12 repelling beads joined by 13 springs

Classical beads a to l move in a plane. Each of the springs ab, bc, bi, cd, de, dk, ef, fg, fl, gh, hi, hj, jk has the energy r²/2, and each of the 66 pairs of beads adds 1/r, r being their distance. Springs can cross. Enclose the lowest energy E₀.

Bounds are rounded outwards (lower ones down, upper ones up), the best c down, and energies in other dimensions up. Unless stated otherwise, gaps come from the printed bounds.

For any w > 0, 1/r ≥ m(w) − wr²/2 with m = (3/2)w^(1/3), and equality at w = 1/r³. Giving each pair a weight w leaves Σ m(w) plus a quadratic form in the positions, with the matrix Ω = L − L(w), where L is the springs' graph Laplacian and L(w) that of the weights. So Ω ⪰ 0 proves E₀ ≥ Σ m(w).

Equal weights. The degrees are 1, 3, 2, 3, 2, 3, 2, 3, 2, 2, 2, 1, and det(λ − L) = λ(λ − 2)(λ² − 4λ + 2)(λ² − 6λ + 6)(λ³ − 6λ² + 8λ − 2)(λ³ − 8λ² + 18λ − 10). Its lowest nonzero root, 0.3249, must cover the eigenvalue 12w of L(w), so w = 0.02707 (rounded down) and E₀ ≥ 29.72.

Paths. There are 13, 18, 21, 11, 2, 1 pairs at graph distances D = 1, 2, 3, 4, 5, 6. Try w = c/D³. By Cauchy–Schwarz a pair's r² is at most D times the sum of r² along a shortest path, so it loads each spring there by c/D², shared equally among such paths. The loads, divided by c, are
cd de gh hi: 1 + 3/4 + 6/9 + (9/2)/16 + 1/25 + (1/2)/36 = 2.7518
bc bi ef fg: 1 + 3/4 + 5/9 + (7/2)/16 + 1/25 + (1/2)/36 = 2.5782
dk hj: 1 + 3/4 + 5/9 + 2/16 = 2.4306
jk: 1 + 2/4 + 5/9 = 2.0556
ab fl: 1 + 2/4 + 2/9 + 4/16 + 1/25 + 1/36 = 2.04
Loads up to 1 keep Ω ⪰ 0, so c ≈ 0.3634. The unrounded c gives m ≈ 1.0704, 0.5352, 0.3568, 0.2676, 0.2141, 0.1784 and E₀ ≥ 34.59. Testing Ω directly allows c = 0.4527, for 37.22.

Free weights. E is convex in the Gram matrix of the beads, so its minimum in 11 dimensions is easy to find, and its unrounded distances give the best w, here rounded down.
pairs | D | r | w | m | r in 2D
ab fl | 1 | 1.267 | 0.491 | 1.1834 | 1.26
bc bi ef fg | 1 | 1.441 | 0.334 | 1.0407 | 1.54
cd de gh hi | 1 | 1.511 | 0.289 | 0.9917 | 1.62
dk hj | 1 | 1.374 | 0.385 | 1.0912 | 1.04
jk | 1 | 1.293 | 0.463 | 1.1604 | 1.15
ac ai el gl | 2 | 2.464 | 0.0668 | 0.6086 | 2.50
bd bh df fh | 2 | 2.762 | 0.0474 | 0.5429 | 2.95
ce gi | 2 | 2.756 | 0.0477 | 0.5440 | 3.16
ci eg | 2 | 2.180 | 0.0965 | 0.6880 | 2.51
ck ek gj ij | 2 | 2.307 | 0.0814 | 0.6501 | 1.72
dj hk | 2 | 2.288 | 0.0834 | 0.6554 | 2.19
ad ah dl hl | 3 | 3.926 | 0.0165 | 0.3819 | 4.07
be bg cf fi | 3 | 3.808 | 0.0181 | 0.3938 | 4.25
bj bk fj fk | 3 | 3.178 | 0.0311 | 0.4717 | 2.54
ch dg di eh | 3 | 2.816 | 0.0447 | 0.5323 | 3.28
cj ej gk ik | 3 | 2.853 | 0.043 | 0.5255 | 2.42
dh | 3 | 2.590 | 0.0575 | 0.5790 | 3.22
ae ag cl il | 4 | 5.000 | 0.00799 | 0.2999 | 5.47
aj ak jl kl | 4 | 4.358 | 0.012 | 0.3434 | 3.78
bf | 4 | 4.507 | 0.0109 | 0.3326 | 4.95
cg ei | 4 | 3.513 | 0.023 | 0.4266 | 4.04
af bl | 5 | 5.708 | 0.00537 | 0.2627 | 6.22
al | 6 | 6.871 | 0.00308 | 0.2182 | 7.48
Ω has the diagonal 0.294, 1.632, 0.948, 1.679, 0.948, 1.632, 0.948, 1.679, 0.948, 0.734, 0.734, 0.294, and exact elimination finds only the positive pivots 0.294, 0.750, 0.529, 0.849, 0.472, 0.836, 0.610, 0.775, 0.003, 0.005, 0.0007. So E₀ ≥ 39.12. Weights of 14 digits (0.02 s) give 39.14, and with the best of 150 descents in 2D,
39.14 ≤ E₀ ≤ 40.04.

Relative to the upper bound, the gap is 26% with equal weights, 14% with paths, 7.0% with the best c and 2.2% with free weights. The relaxed optimum spans 3 dimensions (numerically), with Σx² = 41.4, 8.94, 8.18 along its principal axes. The trial has Σx² = 50.2, 12.2. Of the gap, from unrounded values, 10.7% is the quadratic form Ω, and the tangents lose 89.3%, led by the rows of ck (23.0%), dk (18.2%) and bj (9.9%). The best energies found in 1D (57.76) and in 3D (39.15) obey the same bound.